Is Seidl's plan optimal for three electrons with a softened Coulomb repulsion?

On a continuous line, the unit cells from x = 0 to 10 have constant densities ρ = A 0.85, B 0.6, C 0.45, D 0.35, E 0.25, F 0.15, G 0.15, H 0.1, J 0.05, K 0.05. Pairs at distance d repel with w = 1/√(d² + 4). V is the least mean repulsion of any plan, a joint distribution of the 3 positions with density ρ.

Bounds on V are rounded outwards (lower ones down, upper ones up), and percentages come from the printed numbers. Numbers after “at least” are rounded down, and those after “within” up, as is the constant κ.

With ∫xρ = 8.25 and ∫x²ρ = 38.60, the mean d² of a pair is at most (38.60 − 68.06/3) ≈ 15.9, which would need a fixed centre of mass. As w is falling and convex in d², V ≥ 0.672.

The running totals of ρ are 0.85, 1.45, 1.9, 2.25, 2.5, 2.65, 2.8, 2.9, 2.95, 3. Seidl's plan puts particles where they reach t, t + 1 and t + 2, for t uniform in (0, 1), moving linearly through
t | positions | repulsion, at the unrounded positions
0 | 0, 1.25, 3.29 | 1.034
0.25 | 0.29, 1.67, 4 | 0.975
0.45 | 0.53, 2, 4.8 | 0.906
0.5 | 0.59, 2.11, 5 | 0.889
0.65 | 0.76, 2.44, 6 | 0.806
0.8 | 0.94, 2.78, 7 | 0.739
0.85 | 1, 2.89, 7.5 | 0.710
0.9 | 1.08, 3, 8 | 0.686
0.95 | 1.17, 3.14, 9 | 0.641
1 | 1.25, 3.29, 10 | 0.605
Integrating over t gives V ≤ 0.861798. The plan would be optimal if w were convex in d, but w is concave below d ≈ 1.41. The tangent at d = 2.55 stays under w down to 0, and using it on that stretch makes w convex and gives V ≥ 0.849907. The two differ because neighbours come within 1.25.

A plan on cell centres becomes a continuous one, with the same distances, when all particles slide together across their cells. This one gives V ≤ 0.877:
probability | cells | d | repulsion, rounded
0.25 | ABD | 1, 3, 2 | 0.44721 + 0.27735 + 0.35355 = 1.07811
0.15 | ABE | 1, 4, 3 | 0.44721 + 0.22361 + 0.27735 = 0.94817
0.05 | ACE | 2, 4, 2 | 0.35355 + 0.22361 + 0.35355 = 0.93071
0.15 | ACF | 2, 5, 3 | 0.35355 + 0.18570 + 0.27735 = 0.81660
0.15 | ACG | 2, 6, 4 | 0.35355 + 0.15811 + 0.22361 = 0.73527
0.1 | ACH | 2, 7, 5 | 0.35355 + 0.13736 + 0.18570 = 0.67661
0.05 | BBE | 0, 3, 3 | 0.50000 + 0.27735 + 0.27735 = 1.05470
0.05 | BDJ | 2, 7, 5 | 0.35355 + 0.13736 + 0.18570 = 0.67661
0.05 | BDK | 2, 8, 6 | 0.35355 + 0.12127 + 0.15811 = 0.63293

For a lower bound, take any plan and round each coordinate up or down at random, independently and without bias, to a mesh of spacing h. That adds a variance of h²/6 on average, so if w″ ≤ κ the repulsion rises by at most κh²/6 for each pair, or κh²/2 in all. Here w″ peaks at d² = 6, and κ = 0.0253 suffices. Whatever the plan, each cell's weight goes equally to its ends, giving node occupations m. So for any potential u on the nodes, the rounded plan costs at least the mesh bound, Σmu + min(repulsion − Σu), minimized over all their configurations. For h = 1, with an optimal u rounded:
x = 0, 1, 2, 3, 4, 5, 6, 7, 8, 9, 10: m = 0.425, 0.725, 0.525, 0.4, 0.3, 0.2, 0.15, 0.125, 0.075, 0.05, 0.025; u = 0.479, 0.603, 0.603, 0.563, 0.415, 0.301, 0.217, 0.136, 0.077, 0.034, 0
Rounded down, Σmu is 1.4242 and the minimum is −0.5671, with particles at 1, 3 and 9.

Finer meshes, with upper bounds from sliding plans across cells of side h (the best of which stands for V in gap/V), give
h | nodes | mesh bound | κh²/2, rounded up | V ≥ | V ≤ | gap/V | time
1 | 11 | 0.857 | 0.013 | 0.844 | 0.877 | 3.8% | 0.01 s
1/2 | 21 | 0.8593 | 0.0032 | 0.8561 | 0.8658 | 1.1% | <0.01 s
1/4 | 41 | 0.86125 | 0.00080 | 0.86045 | 0.86237 | 0.22% | 0.03 s
1/8 | 81 | 0.86141 | 0.00020 | 0.86121 | 0.86178 | 0.066% | 0.07 s
1/16 | 161 | 0.861500 | 0.000050 | 0.861450 | 0.861579 | 0.015% | 0.5 s
1/32 | 321 | 0.861516 | 0.000013 | 0.861503 | 0.861538 | 0.0041% | 4 s

In the finest mesh plan, particles come as close as 0.031, and the centre of mass has variance 0.74, against 0.78 in Seidl's. A particle's mean distance to its nearest neighbour, by its cell, is (uncertified)
cell | A | B | C | D | E | F | G | H | J | K
Seidl's plan | 1.51 | 1.51 | 1.70 | 2.12 | 2.62 | 3.22 | 3.89 | 4.61 | 5.43 | 6.29
mesh plan | 1.60 | 1.33 | 1.76 | 2.09 | 2.70 | 3.22 | 3.89 | 4.61 | 5.43 | 6.29

The best of these bounds are 0.861503 ≤ V ≤ 0.861538, so Seidl's plan is too high by at least 0.030%. Changing the range in w = 1/√(d² + s), and taking the better of the mesh h = 1/16 and the bounds from Seidl's plan:
s | V ≥ | V ≤ | Seidl's plan | which is
0.25 | 1.1614 | 1.1615 | 1.1615 | optimal, as the tangent at d = 0.64 leaves w unchanged at all its distances
1 | 1.067349 | 1.067352 | 1.067352 | within 0.00029%, but not proved optimal
9 | 0.70106 | 0.70113 | 0.70278 | too high by at least 0.23%
36 | 0.43309 | 0.43311 | 0.43625 | too high by at least 0.72%